Sharing out the kinetic energy in H₈⁷⁺ as a staggered trigonal dumbbell

Nucleus 1 (charge 1) is at (0,0,0.36); nucleus 2 (charge 1) is at (0,0,−0.36); nuclei 3–5 (charge 1) are at height z = 0.72, 0.36 from the z axis, at azimuths 0°, 120° and 240°; nuclei 6–8 (charge 1) are at height z = −0.72, 0.36 from the z axis, at azimuths 60°, 180° and 300°. They are held fixed. An electron in ℝ³, at distances r₁, …, r₈ from them, has H = −½Δ − 1/r₁ − … − 1/r₈ in atomic units. How well do fragments of fewer than 8 nuclei bound its ground energy E from below?

Bounds are rounded outwards (lower ones down, upper ones up). Gaps, and the percentages of them closed, come from the printed bounds.

The point group D₃d makes the sites within {1,2} and {3–8} equivalent. The distances are
site | to 1 | to 2 | to 3 | to 4 | to 5 | to 6 | to 7 | to 8
1 | 0 | 0.72 | 0.509 | 0.509 | 0.509 | 1.14 | 1.14 | 1.14
3 | 0.509 | 1.14 | 0 | 0.624 | 0.624 | 1.48 | 1.61 | 1.48

If H is an average of Hamiltonians with charges on fewer sites, E is at least the average of their ground energies, since H's ground state is a trial state for each of these fragments. If each fragment's weight is shared among its images under D₃d, it's enough to match the total charges 2 on {1,2} and 6 on {3–8}. Single atoms do best with charge 8 each and the weights 1/4 and 3/4, which gives E ≥ −32. For more sites, a search with linear programs picks weights, and charges in steps of 0.5. Beyond pairs it skips some sets of sites, favouring the most spread out. Pairs are certified in spheroidal coordinates, larger fragments by Birman–Schwinger.

With nearest-neighbour pairs:
−½Δ − 2/r₁ − 6/r₃ (sites 0.509 apart) ≥ −22.01, weight 1
Its images average to H, so E ≥ −22.01.

With all pairs:
−½Δ − 4/r₁ − 4/r₆ (sites 1.14 apart) ≥ −12.04, weight 1/2
−½Δ − 4/r₃ − 4/r₇ (sites 1.61 apart) ≥ −10.63, weight 1/2
The charges add up: (1/2)(4) = 2 on {1,2}; (1/2)(4) + (1/2)(8) = 6 on {3–8}. So E ≥ −(1/2)(12.04) − (1/2)(10.63) ≥ −11.34.

With triples:
−½Δ − 2/r₁ − 2/r₃ − 3/r₇ (sites 0.509, 1.14, 1.61 apart) ≥ −8.30, weight 1/3
−½Δ − 3.5/r₁ − 2.5/r₆ − 2.5/r₇ (sites 1.14, 1.14, 0.624 apart) ≥ −11.39, weight 8/21
−½Δ − 2.5/r₃ − 2.5/r₄ − 3.5/r₇ (sites 0.624, 1.61, 1.48 apart) ≥ −10.11, weight 2/7
The charges add up: (1/3)(2) + (8/21)(3.5) = 2 on {1,2}; (1/3)(5) + (8/21)(5) + (2/7)(8.5) = 6 on {3–8}. So E ≥ −(1/3)(8.30) − (8/21)(11.39) − (2/7)(10.11) ≥ −10.00.

With quadruples:
−½Δ − 2/r₁ − 2/r₃ − 2/r₆ − 2/r₇ (sites 0.509, 1.14, 1.14, 1.48, 1.61, 0.624 apart) ≥ −9.28, weight 1
Its images average to H, so E ≥ −9.28.

All 8 nuclei together, with 16 Sturmian shells each, give −8.8154 ≤ E ≤ −8.8134 in 1.7 s. Gaps are measured from −8.8134.
fragments | site sets tried | lower | gap/(−E) | previous gap closed | added time
atoms | 2 | −32 | 263% | – | –
nearest-neighbour pairs | 1 | −22.01 | 150% | 43% | 0.2 s
all pairs | 6 | −11.34 | 29% | 81% | 0.3 s
triples | 6 | −10.00 | 13% | 53% | 15 s
quadruples | 8 | −9.28 | 5.3% | 61% | 16 s

By weight, the chosen pairs are 1.38 apart, against 1.00 over all 28 pairs. Searching again without one pair and its equivalents takes −11.34 to −11.69 for {1,6} and −11.47 for {3,7}. The pair bound lets each fragment choose its own state, with these uncertified moments:
state | ⟨−½Δ⟩ | ⟨1/r⟩ at 1,2 | ⟨1/r⟩ at 3–8
{1,6}, charges 4, 4 | 6.99 | 2.38 | 2.38
{3,7}, charges 4, 4 | 7.46 | – | 2.26
all 8 | 2.6 | 1.82 | 1.30
On average they pay 7.23 of kinetic energy for 18.6 of attraction, where the real state pays 2.6 for 11.4.